The best shape of cluster for the attractive Hubbard model on the face-centred cubic lattice at n = 7/8

Spin-½ electrons move on an infinite three-dimensional lattice. The bond vectors, in the lattice basis, are (1,0,0), (0,1,0), (0,0,1), (1,0,−1), (1,−1,0), (0,1,−1). Each site has twelve bonds.

  H = −Σ_bonds t T_ij + Σ_sites U d_i,

with T_ij = Σ_σ (c†_iσ c_jσ + h.c.), n_i = n_i↑ + n_i↓ and d_i = n_i↑ n_i↓. Here t = 1 and U = −1. There are n = 7/8 electrons per site, and e is the ground-state energy per site.

Which of these clusters of five sites gives the highest lower bound on e? Sites are named by position, so 100 is the site at (1,0,0).
  (a) 001 002 010 110 111
  (b) 021 110 111 112 201
  (c) 010 011 012 020 101
  (d) 010 011 012 100 101
  (e) 001 002 010 101 110
  (f) 011 012 021 101 110
  (g) 001 002 010 011 100
  (h) 001 002 010 011 101
  (i) 010 011 100 101 110

Bounds are rounded outwards (lower ones down, upper ones up). Gaps come from the printed numbers.

Averaging a ground state over the lattice's symmetries keeps its energy and gives equivalent terms equal means. So if a cluster operator h has the same total coefficient, for each type of term, as one cell of H − μ Σ n_i, then e − 0.875μ = ⟨h⟩, which is at least the lowest level λ of h over all sectors of particle number and Sᶻ. Each bound has its own best μ, and a cluster's means refer to a mixture of the lowest states of h with the right density. A cell has six bonds, so with the sites numbered as listed, equal weights are:
cluster | bonds | shape | weight of a bond | of a site
(a) | 12 13 34 45 | path | 3/2 | 1/5
(b) | 13 23 34 35 | star | 3/2 | 1/5
(c) | 12 14 23 24 25 | triangle, two dangling sites | 6/5 | 1/5
(d) | 12 14 23 25 45 | 4-ring, one dangling site | 6/5 | 1/5
(e) | 12 13 14 24 35 45 | triangle, 4-ring | 1 | 1/5
(f) | 12 13 14 15 23 45 | two triangles | 1 | 1/5
(g) | 12 13 14 15 24 34 35 | three triangles | 6/7 | 1/5
(h) | 12 13 14 15 24 25 34 45 | five triangles | 3/4 | 1/5
(i) | 12 13 15 24 25 34 35 45 | four triangles | 3/4 | 1/5

Upper bounds come from trial states. Uncorrelated sites, filled at random so as to minimize just the on-site terms, have energy −0.4375. A Hartree–Fock state with no appreciable local spins and about equal densities on all sites gives e ≤ −2.8889. Separate rods holding 13/24 of the bonds, in matrix-product states of bond dimension 50, give e ≤ −2.0996. A gap is the distance from a lower bound to −2.8889, relative to the energy −0.4375 + 2.8889 = 2.4514 gained over the uncorrelated sites.

Each bound is at its best μ. N lists the particle numbers in one optimal mixture, with uncertified probabilities.
cluster | equal weights | optimized weights | gap | N | seconds
(a) | −8.4031 | −8.1073 | 213% | 4 (0.68), 5 (0.26), 6 (0.06) | 0.1
(b) | −6.3012 | −6.1494 | 133% | 2 (0.01), 3 (0.25), 4 (0.31), 5 (0.26), 6 (0.13), 7 (0.03), 8 (0.01) | 0.1
(c) | −6.9641 | −6.1494 | 133% | 2 (0.081), 3 (0.049), 4 (0.582), 5 (0.109), 6 (0.074), 7 (0.092), 8 (0.013) | 0.3
(d) | −6.9309 | −6.2261 | 136% | 2 (0.02), 3 (0.01), 4 (0.65), 5 (0.20), 6 (0.12) | 0.3
(e) | −6.5477 | −6.0780 | 130% | 2 (0.15), 4 (0.47), 5 (0.09), 6 (0.29) | 0.2
(f) | −6.9607 | −6.1494 | 133% | 2 (0.02), 3 (0.07), 4 (0.60), 5 (0.17), 6 (0.11), 7 (0.02), 8 (0.01) | 0.2
(g) | −6.1508 | −5.6644 | 113% | 3 (0.36), 4 (0.27), 6 (0.37) | 0.2
(h) | −5.4746 | −4.7257 | 75% | 3 (0.098), 4 (0.666), 6 (0.236) | 0.2
(i) | −5.1043 | −4.7707 | 77% | 4 (0.81), 6 (0.19) | 0.1

Cluster (h) is best after optimization, while with equal weights (i) is best. Reweighting helps (c) most, by 0.8147.

The weights of (a), at μ = −1.88, round to
  h = −1.86(T_12 + T_45)/2 − 4.14(T_13 + T_34)/2 − 0.63(d_1 + d_4)/2 + 0.02(d_2 + d_5)/2 − 0.39 d_3 + 1.18(n_1 + n_4)/2 − 0.15(n_2 + n_5)/2 + 0.85 n_3.
With 0, 1, 2, … electrons the lowest levels are about 0.00, −2.41, −4.93, −5.69, −6.462, −6.462, −6.461, −5.30, −4.21, −0.66, 2.76. The proved minimum gives e ≥ −6.4624 − 1.88 × 0.875 = −8.1074. A separate certificate, not shown, has less rounded coefficients, and its own minimum over all particle numbers gives −8.1073.

The weights of (i), at μ = 0.32, round to
  h = −3.47(T_12 + T_13 + T_24 + T_34)/4 − 2.53(T_15 + T_25 + T_35 + T_45)/4 − 0.26(d_1 + d_2 + d_3 + d_4)/4 − 0.74 d_5 + 0.11(n_1 + n_2 + n_3 + n_4)/4 − 0.43 n_5.
The levels are about 0.00, −2.49, −5.047, −5.031, −5.050, −5.033, −5.052, −5.030, −5.051, −3.34, −1.64. The proved minimum gives e ≥ −5.0525 + 0.32 × 0.875 = −4.7725. A separate certificate with less rounded coefficients gives −4.7707.

For (h), at μ = 2.08, h is the sum over rows of the coefficient times the average of the operators.
operators | equal share | mean at equal shares (uncertified) | optimized coefficient, rounded
T_ij, total −6:
  T_12, T_15, T_24, T_45 | 1/2 | 0.67 | −3.8
  T_13, T_34 | 1/4 | 1.04 | −0.76
  T_14 | 1/8 | 1.10 | −0.82
  T_25 | 1/8 | 1.12 | −0.62
d_i, total −1:
  d_1, d_4 | 2/5 | 0.08 | −1.03
  d_2, d_5 | 2/5 | 0.27 | −0.02
  d_3 | 1/5 | 0.50 | 0.05
n_i, total −2.08:
  n_1, n_4 | 2/5 | 0.55 | −1.05
  n_2, n_5 | 2/5 | 0.94 | −1.23
  n_3 | 1/5 | 1.41 | 0.2
The levels are about 0.00, −3.23, −6.545, −6.547, −6.546, −6.547, −6.546, −6.539, −6.542, −5.84, −5.16. The proved minimum gives e ≥ −6.5472 + 2.08 × 0.875 = −4.7272. A separate certificate with less rounded coefficients gives −4.7257. Equal weights let ⟨n_3⟩ exceed ⟨n_1⟩ by 0.86, and the optimum brings both to about 0.88.

The gap 1.8368 of (h) splits among the terms of H by the difference of their uncertified means:
term | coefficient per site | mean in the bound | in the best trial state | part of the gap
T_ij | −6 | 0.744 | 0.450 | 1.764
d_i | −1 | 0.264 | 0.191 | 0.073

Two shapes can share H, each adding its own λ. Pairing (h) with (a), (b), (c), (d), (e), (f), (g) or (i) gains nothing at this precision.

Result: −4.7257 ≤ e ≤ −2.8889, a gap of 75%. The lower bound comes from the separate certificate for cluster (h).

With U tripled, the optimized bounds become (a) −8.5136, (b) −6.5723, (c) −6.5723, (d) −6.7073, (e) −6.5378, (f) −6.5723, (g) −6.1134, (h) −5.2706 and (i) −5.3334, so the lead is unchanged.